Local energies for the quantum dimer model on a graph of twelve sites and 16 bonds

The bonds ⟨ij⟩ are 1–2, 1–3, 2–4, 3–4, 3–5, 4–6, 5–6, 5–7, 6–8, 6–9, 7–8, 8–10, 9–10, 9–11, 10–12, 11–12. The states are the coverings of all sites by disjoint bonds. Each way of re-pairing two dimers has amplitude −t, and adds v to the energy of the covering that allows it. Enclose the lowest eigenvalue E₀ for
  (a) t = 2; v = −1
  (b) t = 1; v = −2
  (c) t = 3; v = 2

Bounds are rounded outwards (lower ones down, upper ones up). Percentages come from the rounded numbers as printed.

(a) No off-diagonal element is positive, so by Perron–Frobenius some ground state is nonnegative and has every symmetry. Up to the site permutation (1 12)(2 11)(3 10)(4 9)(5 8), the amplitudes (with their weights) are ψ₁ on [1–2 3–4 5–6 7–8 9–10 11–12] (2), ψ₂ on [1–2 3–4 5–6 7–8 9–11 10–12] (2), ψ₃ on [1–2 3–4 5–7 6–8 9–11 10–12] (2), ψ₄ on [1–2 3–4 5–7 6–9 8–10 11–12] (2), ψ₅ on [1–2 3–5 4–6 7–8 9–11 10–12] (2), ψ₆ on [1–3 2–4 5–6 7–8 9–11 10–12] (2). The weight w counts the configurations that share an amplitude. H is symmetric for the squared norm Σ wψ², and ⟨H⟩ = Σ wψ(Hψ)/Σ wψ². On the amplitudes, H acts as
  (Hψ)₁ = −6ψ₁ − 2ψ₂ − 2ψ₃ − 2ψ₄
  (Hψ)₂ = −2ψ₁ − 4ψ₂ − 2ψ₃ − 2ψ₅ − 2ψ₆
  (Hψ)₃ = −2ψ₁ − 2ψ₂ − 3ψ₃ − 2ψ₆
  (Hψ)₄ = −2ψ₁ − 2ψ₄ − 2ψ₅
  (Hψ)₅ = −2ψ₂ − 2ψ₄ − 2ψ₅
  (Hψ)₆ = −2ψ₂ − 2ψ₃ − 5ψ₆
The row sums are −12, −12, −9, −6, −6, −9, so E₀ ≥ −12 (Gershgorin).

For any positive ψ, the lowest level is a weighted average of the entry-by-entry ratios Hψ/ψ, as the overlap of ψ with that nonnegative ground state shows. So the least ratio is a lower bound (Barta), while ⟨H⟩ is an upper bound. ψ = (6, 6, 5, 2, 2, 5) gives Hψ = (−62, −60, −49, −20, −20, −47), with ratios of about −10.33, −10, −9.8, −10, −10, −9.4. The least gives E₀ ≥ −31/3 ≥ −10.3334, and ⟨H⟩ = (−744 − 720 − 490 − 80 − 80 − 470)/(72 + 72 + 50 + 8 + 8 + 50) = −646/65 ≤ −9.9384.

ψ = (12, 11, 9, 4, 4, 8) gives Hψ = (−120, −110, −89, −40, −38, −80), with ratios of about −10, −10, −9.89, −10, −9.5, −10. The least gives E₀ ≥ −10, and ⟨H⟩ = (−2880 − 2420 − 1602 − 320 − 304 − 1280)/(288 + 242 + 162 + 32 + 32 + 128) = −259/26 ≤ −9.9615.

ψ = (81, 74, 60, 27, 26, 54) gives Hψ = (−808, −738, −598, −268, −254, −538), with ratios of about −9.98, −9.97, −9.97, −9.93, −9.77, −9.96. The least gives E₀ ≥ −808/81 ≥ −9.9754, and ⟨H⟩ = (−130896 − 109224 − 71760 − 14472 − 13208 − 58104)/(13122 + 10952 + 7200 + 1458 + 1352 + 5832) = −5848/587 ≤ −9.9625.

Hence −9.9754 ≤ E₀ ≤ −9.9625, a gap of 0.22% of the trial energy's depth below the best unsymmetrized configuration (at −4). Numerically (uncertified) E₀ ≈ −9.9627, so the lower bound has 98% of the slack.

(b) Now
  (Hψ)₁ = −9ψ₁ − ψ₂ − ψ₃ − ψ₄
  (Hψ)₂ = −ψ₁ − 8ψ₂ − ψ₃ − ψ₅ − ψ₆
  (Hψ)₃ = −ψ₁ − ψ₂ − 6ψ₃ − ψ₆
  (Hψ)₄ = −ψ₁ − 4ψ₄ − ψ₅
  (Hψ)₅ = −ψ₂ − ψ₄ − 4ψ₅
  (Hψ)₆ = −ψ₂ − ψ₃ − 7ψ₆
The row sums are −12, −12, −9, −6, −6, −9, so E₀ ≥ −12.

ψ = (5, 4, 3, 1, 1, 2) gives Hψ = (−53, −43, −29, −10, −9, −21), with ratios of about −10.6, −10.75, −9.67, −10, −9, −10.5. The least gives E₀ ≥ −43/4 = −10.75, and ⟨H⟩ = (−530 − 344 − 174 − 20 − 18 − 84)/(50 + 32 + 18 + 2 + 2 + 8) = −585/56 ≤ −10.4464.

ψ = (16, 13, 8, 3, 3, 6) gives Hψ = (−168, −137, −83, −31, −28, −63), with ratios of about −10.5, −10.54, −10.375, −10.33, −9.33, −10.5. The least gives E₀ ≥ −137/13 ≥ −10.5385, and ⟨H⟩ = (−5376 − 3562 − 1328 − 186 − 168 − 756)/(512 + 338 + 128 + 18 + 18 + 72) = −1896/181 ≤ −10.4751.

ψ = (88, 72, 43, 16, 14, 33) gives Hψ = (−923, −754, −451, −166, −144, −346), with ratios of about −10.49, −10.47, −10.49, −10.375, −10.29, −10.48. The least gives E₀ ≥ −923/88 ≥ −10.4887, and ⟨H⟩ = (−162448 − 108576 − 38786 − 5312 − 4032 − 22836)/(15488 + 10368 + 3698 + 512 + 392 + 2178) ≤ −10.4789.

Hence −10.4887 ≤ E₀ ≤ −10.4789, a gap of 0.40% of the trial energy's depth below the best unsymmetrized configuration (at −8). Numerically E₀ ≈ −10.47906, so the lower bound has 98% of the slack.

(c) Now
  (Hψ)₁ = 5ψ₁ − 3ψ₂ − 3ψ₃ − 3ψ₄
  (Hψ)₂ = −3ψ₁ + 8ψ₂ − 3ψ₃ − 3ψ₅ − 3ψ₆
  (Hψ)₃ = −3ψ₁ − 3ψ₂ + 6ψ₃ − 3ψ₆
  (Hψ)₄ = −3ψ₁ + 4ψ₄ − 3ψ₅
  (Hψ)₅ = −3ψ₂ − 3ψ₄ + 4ψ₅
  (Hψ)₆ = −3ψ₂ − 3ψ₃ + 3ψ₆
The row sums are −4, −4, −3, −2, −2, −3, so E₀ ≥ −4.

ψ = (4, 4, 4, 3, 3, 4) gives Hψ = (−13, −13, −12, −9, −9, −12), with ratios −3.25, −3.25, −3, −3, −3, −3. The least gives E₀ ≥ −13/4 = −3.25, and ⟨H⟩ = (−104 − 104 − 96 − 54 − 54 − 96)/(32 + 32 + 32 + 18 + 18 + 32) = −127/41 ≤ −3.0975.

ψ = (18, 18, 18, 13, 13, 18) gives Hψ = (−57, −57, −54, −41, −41, −54), with ratios of about −3.17, −3.17, −3, −3.15, −3.15, −3. The least gives E₀ ≥ −19/6 ≥ −3.1667, and ⟨H⟩ = (−2052 − 2052 − 1944 − 1066 − 1066 − 1944)/(648 + 648 + 648 + 338 + 338 + 648) = −2531/817 ≤ −3.0979.

ψ = (55, 55, 54, 40, 40, 54) gives Hψ = (−172, −169, −168, −125, −125, −165), with ratios of about −3.13, −3.07, −3.11, −3.125, −3.125, −3.06. The least gives E₀ ≥ −172/55 ≥ −3.1273, and ⟨H⟩ = (−18920 − 18590 − 18144 − 10000 − 10000 − 17820)/(6050 + 6050 + 5832 + 3200 + 3200 + 5832) ≤ −3.0988.

Hence −3.1273 ≤ E₀ ≤ −3.0988, a gap of 0.40% of the trial energy's depth below the best unsymmetrized configuration (at 4). Numerically E₀ ≈ −3.0990, so the lower bound has over 99% of the slack.